Bosons with attraction between neighbours on the edge-centred diamond lattice at filling 1

Each site of the infinite edge-centred diamond lattice (a B site divides each bond of a diamond lattice of A sites) holds any number of bosons, n = b†b. An A site (1/3 of all) has 4 neighbours, and a B site has 2 neighbours.
H = −Σ_⟨ij⟩ K_ij − (2/3) Σ_⟨ij⟩ n_i n_j + Σ u_i, with K_ij = b_i†b_j + h.c. and u = 6n(n − 1).
Bound e, the lowest energy per site at mean density ⟨n⟩ = 1.

Bounds and percentage ranges are rounded outwards (lower ends down, upper ends up). Gaps and other percentages come from the printed numbers.

Anderson's bound writes H as a sum of overlapping cluster Hamiltonians h, each at least its lowest level. A chemical potential handles the density: replacing u by v = u − 5.6n shifts e by −5.6. Each h conserves N = Σ n, so small N can be diagonalized (levels at or near the minimum are rounded down, to certified floors). For the tail of large N, h is bounded by a sum of one-site floors, since ±K_ij ≤ n_i + n_j, and 2n_i n_j ≤ n_i² + n_j².
A bond, from A to B, has h = −K₁₂ − (2/3)n₁n₂ + ¼v₁ + ½v₂. On |0, 2⟩, |1, 1⟩, |2, 0⟩ it is [0.4, −√2, 0; −√2, −73/15, −√2; 0, −√2, 0.2]. For N = 0…4 the lowest levels are 0, −3.321, −5.5506, −5.549, −4.177. For whole n the floor is (7/6)n² − 3.9n ≥ 2n − 7.2 on A and (8/3)n² − 6.8n ≥ 2n − 104/15 on B, so h ≥ 2N − 212/15, which is at least −4.1334 from N = 5 on. So e ≥ 5.6 + 4/3 × (−5.5506) ≥ −1.801.

For the star of bonds around an A site, let h be 0.92u − 1.02n at the centre, plus the mean of 1.32u + 0.7n − 3.2K − 2.56n n_centre over its 4 neighbours. For N = 0…7 the lowest levels are 0, −2.13, −3.168, −3.874, −4.276, −4.2798, −2.385, 0.123. For whole n the floor is 4.24n² − 9.74n ≥ 3n − 8.52 on the centre and 1.66n² − 2.605n ≥ 3n − 4.57 on each of 4 tips, so h ≥ 3N − 26.8, which is at least −2.8 from N = 8 on.
For the star of bonds around a B site, let h be 0.34u − 1.7n at the centre, plus the mean of 0.04u − 0.165n − 0.4K − (4/75)n n_centre over its 2 neighbours. For N = 0…8 the lowest levels are 0, −1.748, −1.954, −2.0913, −2.079, −1.971, −1.733, −1.388, −0.921. For whole n the floor is (151/75)n² − 4.14n ≥ 0.45n − 773/300 on the centre and (8/75)n² − 0.4025n ≥ 0.45n − 511/300 on each of 2 tips, so h ≥ 0.45N − 359/60, which is at least −1.9334 from N = 9 on.
The stars add up to H with u replaced by u − 1.35n, so e ≥ 1.35 + 1/3 × (−4.2798) + 2/3 × (−2.0913) ≥ −1.471.

Trial states bound e from above. The best Gutzwiller product of one-site states that was found has probabilities P(0), P(1), … ≈ 0.077, 0.801, 0.120, 0.002, <0.001, … with |⟨b⟩| = 0.72 on A, and 0.073, 0.878, 0.049, <0.001, … with |⟨b⟩| = 0.55 on B. From its unrounded amplitudes, on-site energy 0.9054, neighbours' interaction −0.9093 and hopping −1.0549 give e ≤ −1.058. Products of clusters of 2 and 1 sites, holding 1/4 of the bonds, give −1.101. Those of 4 sites, holding 9/16 of the bonds, give −1.168. A pair gas starts from n = 1 everywhere, with energy −0.889. Exciting a bond to (|2, 0⟩ + |0, 2⟩)/√2 costs Δ = 38/3, with matrix element τ = 2. Let ψ be the square root of a distribution that excites disjoint bonds with weight y² each, y = 0.14. As ψ ≥ 0 and no off-diagonal element of H is positive, other hops can be dropped, and a bond that is excited with probability w adds at most w(Δ − 2τ/y). The monomer–dimer recursion gives w ≥ 0.01786. With 4/3 bonds per site that adds at most −0.378, so e ≤ −1.267.

In the table, a cluster's bonds first have equal weights within a class, each with its share of its ends. Then each u, n, K_ij and n_i n_j gets its own weight. The chemical potential is optimized for every entry. Sectors up to the listed N (lower for a row's smaller clusters) are certified one by one, on symmetric states, which hold the lowest level by Perron–Frobenius. A double star is a bond and every bond that touches it. An asterisk means that the tail's floor is reached, so a higher N could do better. Gaps from the reweighted bounds to −1.267 are relative to T = 0.680, the size of the retained hopping energy in the pair gas.
clusters | sites | N ≤ | states in the largest sector | e ≥ (equal) | e ≥ (reweighted) | gap | seconds
bonds | 2 | 24 | 25 | −1.801 | −1.801 | 79% | 0.07
stars | 5, 3 | 13 | 194 | −1.517 | −1.471 | 30% | 0.3
double stars | 6 | 18 | 7786 | −1.468 | −1.413* | 21% | 4

For the double stars, leaving the weights of n, of u or of the bonds unoptimized gives −1.420, −1.456 or −1.439. With all weights free, also making equivalent sites agree on every P(n) up to n = 4 gives −1.411. Thus −1.411 ≤ e ≤ −1.267, and the Gutzwiller bound is too high by 30% to 52% of T.

With the hopping scaled by s, using reweighted stars:
s | e ≥ | Gutzwiller e ≤ | its largest |⟨b⟩|
1/4 | −0.919 | −0.888 | 0
1/2 | −1.018 | −0.888 | 0
3/4 | −1.200 | −0.891 | 0.30
5/4 | −1.822 (limited by the tail) | −1.385 | 0.84
3/2 | −2.242 (limited by the tail) | −1.800 | 0.90
2 | −3.242 (limited by the tail) | −2.787 | 0.97
As e is concave in s, the true hopping energy at s = 1 is at least (−2.242 + 1.267)/0.5 = −1.95 and at most (−1.267 + 1.018)/0.5 = −0.498.